Sums of squares for a spin-½ chain with XIX, XZ, ZX and X terms

Each site n ∈ ℤ has a spin ½, with Pauli matrices Xₙ, Yₙ, Zₙ, and

H = Σₙ [−XₙXₙ₊₂ + 2 (XₙZₙ₊₁ + ZₙXₙ₊₁) + 0.5 Xₙ].

Bound the ground-state energy per site, e, by writing H as a constant plus squares.

Bounds are rounded outwards (lower ones down, upper ones up). Gaps come from the printed numbers, unless stated otherwise.

Term by term, e ≥ −5.5. Anticommuting terms do better, with a term shared among its translates where that helps: (X₁Z₂ + X₂Z₃)² = 2 and (−X₁X₃ + 2Z₁X₂)² = 5, which leaves 0.5X₁, so e ≥ −0.5 − √2 − √5 ≥ −4.151.

A square A†A has a nonnegative mean, and a Pauli string's lies in [−1, 1]. Write ≃ for equality once summed over translates.
A = 4 + X₃ + 2X₂Z₃ + 2Z₃X₄ − 2X₁X₃ has A†A = 29 − 4X₁ + 8X₃ + 16X₂Z₃ + 16Z₃X₄ − 16X₁X₃ + 8X₂X₄ ≃ 29 + 4X₁ + 16X₁Z₂ + 16Z₁X₂ − 8X₁X₃.
The summand of H is then ≃ 0.125 A†A − 3.625, so e ≥ −3.625.

A better choice:
B = 6 + 2X₂ + 3X₁Z₂ + 4X₂Z₃ + Y₂Y₃ + Z₂X₃ has B†B = 67 + 24X₂ + 16Z₃ + 36X₁Z₂ + 50X₂Z₃ + 20Y₂Y₃ + 20Z₂X₃ + 6X₁X₃ ≃ 67 + 24X₁ + 16Z₁ + 86X₁Z₂ + 20Y₁Y₂ + 20Z₁X₂ + 6X₁X₃.
C = 3 − 5X₁Z₂ − 4Y₁Y₂ + 4X₂Z₃ + 8Y₂Y₃ + 9Z₂X₃ − Y₁Y₃ has C†C = 212 − 30X₁Z₂ − 40Y₁Y₂ + 40Z₁X₂ + 168X₂Z₃ + 128Y₂Y₃ + 118Z₂X₃ − 90X₁X₃ − 70Y₁Y₃ ≃ 212 + 138X₁Z₂ + 88Y₁Y₂ + 158Z₁X₂ − 90X₁X₃ − 70Y₁Y₃.
D = 12 + 4X₃ − 2Z₃ − 5Y₂Y₃ + 7Z₃X₄ + 3Y₁Y₃ − 5X₃X₅ has D†D = 272 + 96X₃ − 48Z₃ − 28X₄ − 40X₅ − 30Y₁Y₂ − 120Y₂Y₃ + 168Z₃X₄ + 72Y₁Y₃ − 120X₃X₅ ≃ 272 + 28X₁ − 48Z₁ − 150Y₁Y₂ + 168Z₁X₂ − 120X₁X₃ + 72Y₁Y₃.
The summand of H is then ≃ 0.0147 B†B + 0.00532 C†C + 0.00508 D†D − 3.4945 + 0.00496 X₁ + 0.00864 Z₁ + 0.00164 X₁Z₂ − 0.00016 Y₁Y₂ + 0.012 Z₁X₂ + 0.0002 X₁X₃ + 0.00664 Y₁Y₃, so e ≥ −3.52874, after subtracting the sizes of the leftover strings.

Matrix-product states of bond dimension χ give e ≤ −3.276 (χ = 2), −3.2918 (χ = 4) and −3.2921 (χ = 8 to 32). From its unrounded means, the best has ⟨B†B⟩ = 4.7, ⟨C†C⟩ = 12.2 and ⟨D†D⟩ = 14.8. With their weights these contribute 0.069 + 0.065 + 0.075 = 0.209 to its excess of about 0.237 over −3.52874, and the leftover strings the rest. The best product state found has −2.9611, which puts the correlation energy at about 0.3310. Gaps to −3.2921 below are fractions of that.

A semidefinite program finds the best squares built from all strings, of limited length, in a window of sites, with leftover terms of H bounded by their size:

most factors | most sites spanned | window | strings | e ≥ | gap | time
1 | 1 | 4 | 13 | −5.022 | 523% | 0.02 s
1 | 1 | 12 | 37 | −5.021 | 522% | 0.04 s
2 | 2 | 4 | 40 | −3.483 | 58% | 0.04 s
2 | 2 | 10 | 112 | −3.310 | 5.4% | 0.5 s
2 | 3 | 6 | 100 | −3.337 | 14% | 0.3 s
3 | 3 | 4 | 112 | −3.483 | 58% | 0.2 s
3 | 3 | 6 | 208 | −3.335 | 13% | 2 s
2 | 3 | 10 | 184 | −3.2997 | 2.3% | 2 s

So −3.2997 ≤ e ≤ −3.2921. The lower bound comes from the row (2, 3, 10), by a separate certificate that is not printed. The row (2, 2, 10) falls from −3.310 to −3.361 when the squares may not use Yₙ anywhere, −3.340 without XₙXₙ₊₁, −3.337 without ZₙZₙ₊₁, −3.323 without Zₙ, −3.316 without Xₙ, −3.312 without XₙYₙ₊₁ and −3.312 without YₙXₙ₊₁. Dropping the identity alone widens its unrounded gap by under 2%. Other strings, which it uses no more than these, were not tested.

uncertified mean | best row's optimum | trial state
XₙXₙ₊₂ | 0.549 | 0.546
XₙZₙ₊₁ | −0.609 | −0.604
ZₙXₙ₊₁ | −0.609 | −0.604
Xₙ | −0.632 | −0.657
Zₙ | 0.531 | 0.549
YₙYₙ₊₁ | 0.281 | 0.275
YₙYₙ₊₂ | −0.061 | −0.058